Barta and Temple with polynomials for a quadratic-plus-quartic potential in a ball

(a) A particle in the unit ball, with ψ = 0 on the boundary, has H = −∇² + V with V = 8r² + 2r⁴ (ħ²/2m = 1). E₀ is its lowest energy. Enclose E₀.
(b) As in (a), with V = 8r² + 12r⁴.

Bounds are rounded outwards (lower ones down, upper ones up), the second level without V is rounded down, and energy variances are rounded up. Gaps and percentages come from the rounded numbers as printed.

(a) The ground state has no node, so work among radial states. Here ∇²ψ = ψ″ + 2ψ′/r, with weight r².

If ψ > 0 inside, Barta's inequality gives E₀ ≥ inf U, where U = Hψ/ψ.

For ψ = (1 − r²)(1 − 3r²/7) = 1 − 10r²/7 + 3r⁴/7, Hψ = 60/7 − 4r²/7 − 66r⁴/7 + 4r⁶/7 + 6r⁸/7, and
  (7 − 3r²)(U − 60/7) = 572r²/7 − 10r⁴ − 6r⁶ = r²(1 − r²)(16 + 6r²) + 460r²/7 ≥ 0
so E₀ ≥ 60/7 > 8.571.

For ψ = (1 − r²)(1 − 29r²/30 + 2r⁴/5) = 1 − 59r²/30 + 41r⁴/30 − 2r⁶/5, Hψ = 59/5 − 58r²/3 + 46r⁴/15 + 7r⁶ − 7r⁸/15 − 4r¹⁰/5, and
  (1 − r)(1 + r)(30 − 29r² + 12r⁴)(U − 59/5) = 581r²/5 − 1959r⁴/5 + 1758r⁶/5 − 14r⁸ − 24r¹⁰ = r²(r² − 1/2)²[(1 − r²)(62 + 24r²) + 1181/20] + (3971/20)r²(r² − 25/38)² ≥ 0
so E₀ ≥ 59/5 = 11.8.

Without V the second level of this sector is 4π² > 39. As
  V = 8r² + 2r⁴ ≥ 0
H's second level is E₁ ≥ 39 = ρ. If E₁ ≥ ρ, then (H − E₀)(H − ρ) ≥ 0, so a state of mean energy η < ρ and variance σ² gives Temple's bounds η − σ²/(ρ − η) ≤ E₀ ≤ η.

For ψ = 1 − 3r²/2 + r⁴/2, (H − 12)ψ = −3 + 16r² − 16r⁴ + r⁶ + r⁸. Averaging over the normalized measure, ⟨rⁿ⟩ = 3/(n + 3). Then
  ‖ψ‖² = ⟨1 − 3r² + 13r⁴/4 − 3r⁶/2 + r⁸/4⟩ = 1 − 9/5 + 39/28 − 1/2 + 3/44 = 62/385
  (ψ, (H − 12)ψ) = ⟨−3 + 41r²/2 − 83r⁴/2 + 33r⁶ − 17r⁸/2 − r¹⁰ + r¹²/2⟩ = −3 + 123/10 − 249/14 + 11 − 51/22 − 3/13 + 1/10 = 327/5005
  ‖(H − 12)ψ‖² = ⟨9 − 96r² + 352r⁴ − 518r⁶ + 282r⁸ − 31r¹² + 2r¹⁴ + r¹⁶⟩ = 9 − 288/5 + 1056/7 − 518/3 + 846/11 − 31/5 + 6/17 + 3/19 = 302333/373065
so η = 12 + (327/5005)/(62/385) = 9999/806 and σ² = (302333/373065)/(62/385) − (327/806)² < 4.87. Thus E₀ ≥ 9999/806 − 4.87/(39 − 9999/806) > 12.222.

So 12.222 ≤ E₀ ≤ 12.406, a gap of 1.8% of the kinetic energy (9.96). Numerically (uncertified) E₀ ≈ 12.2646. On the same scale the lower bounds 8.571, 11.800 and 12.222 miss it by 37%, 4.7% and 0.43%, and the upper by 1.4%.

(b) For ψ = (1 − r²)(1 − 3r²/7) = 1 − 10r²/7 + 3r⁴/7, Hψ = 60/7 − 4r²/7 + 4r⁴/7 − 96r⁶/7 + 36r⁸/7, and
  (7 − 3r²)(U − 60/7) = 572r²/7 + 60r⁴ − 36r⁶ = r⁴(60 − 36r²) + 572r²/7 ≥ 0
so E₀ ≥ 60/7 > 8.57.

For ψ = (1 − r²)(1 − 23r²/20 + 11r⁴/20) = 1 − 43r²/20 + 17r⁴/10 − 11r⁶/20, Hψ = 129/10 − 26r² + 179r⁴/10 − 61r⁶/5 + 16r⁸ − 33r¹⁰/5, and
  (1 − r)(1 + r)(20 − 23r² + 11r⁴)(U − 129/10) = 347r²/10 − 403r⁴/5 − 1021r⁶/10 + 320r⁸ − 132r¹⁰ = r⁴(r² − 1/2)²(188 − 132r²) + (1189/10)r²(r² − 22/41)² + 191r²/410 ≥ 0
so E₀ ≥ 129/10 = 12.9.

As
  V = 8r² + 12r⁴ ≥ 0
H's second level is E₁ ≥ 39 = ρ.

For ψ = 1 − 5r²/3 + 2r⁴/3, (H − 13)ψ = −3 + 49r²/3 − 10r⁴ − 44r⁶/3 + 8r⁸. Averaging over the normalized measure, ⟨rⁿ⟩ = 3/(n + 3). Then
  ‖ψ‖² = ⟨1 − 10r²/3 + 37r⁴/9 − 20r⁶/9 + 4r⁸/9⟩ = 1 − 2 + 37/21 − 20/27 + 4/33 = 296/2079
  (ψ, (H − 13)ψ) = ⟨−3 + 64r²/3 − 353r⁴/9 + 116r⁶/9 + 232r⁸/9 − 208r¹⁰/9 + 16r¹²/3⟩ = −3 + 64/5 − 353/21 + 116/27 + 232/33 − 16/3 + 16/15 = 524/10395
  ‖(H − 13)ψ‖² = ⟨9 − 98r² + 2941r⁴/9 − 716r⁶/3 − 3844r⁸/9 + 1664r¹⁰/3 + 496r¹²/9 − 704r¹⁴/3 + 64r¹⁶⟩ = 9 − 294/5 + 2941/21 − 716/9 − 3844/33 + 128 + 496/45 − 704/17 + 192/19 = 143476/74613
so η = 13 + (524/10395)/(296/2079) = 4941/370 and σ² = (143476/74613)/(296/2079) − (131/370)² < 13.4. Thus E₀ ≥ 4941/370 − 13.4/(39 − 4941/370) > 12.83.

So 12.90 ≤ E₀ ≤ 13.36, a gap of 4.6% of the kinetic energy (10.1). Numerically (uncertified) E₀ ≈ 13.231. On the same scale the lower bounds 8.57, 12.90 and 12.83 miss it by 46%, 3.3% and 4.0%, and the upper by 1.3%.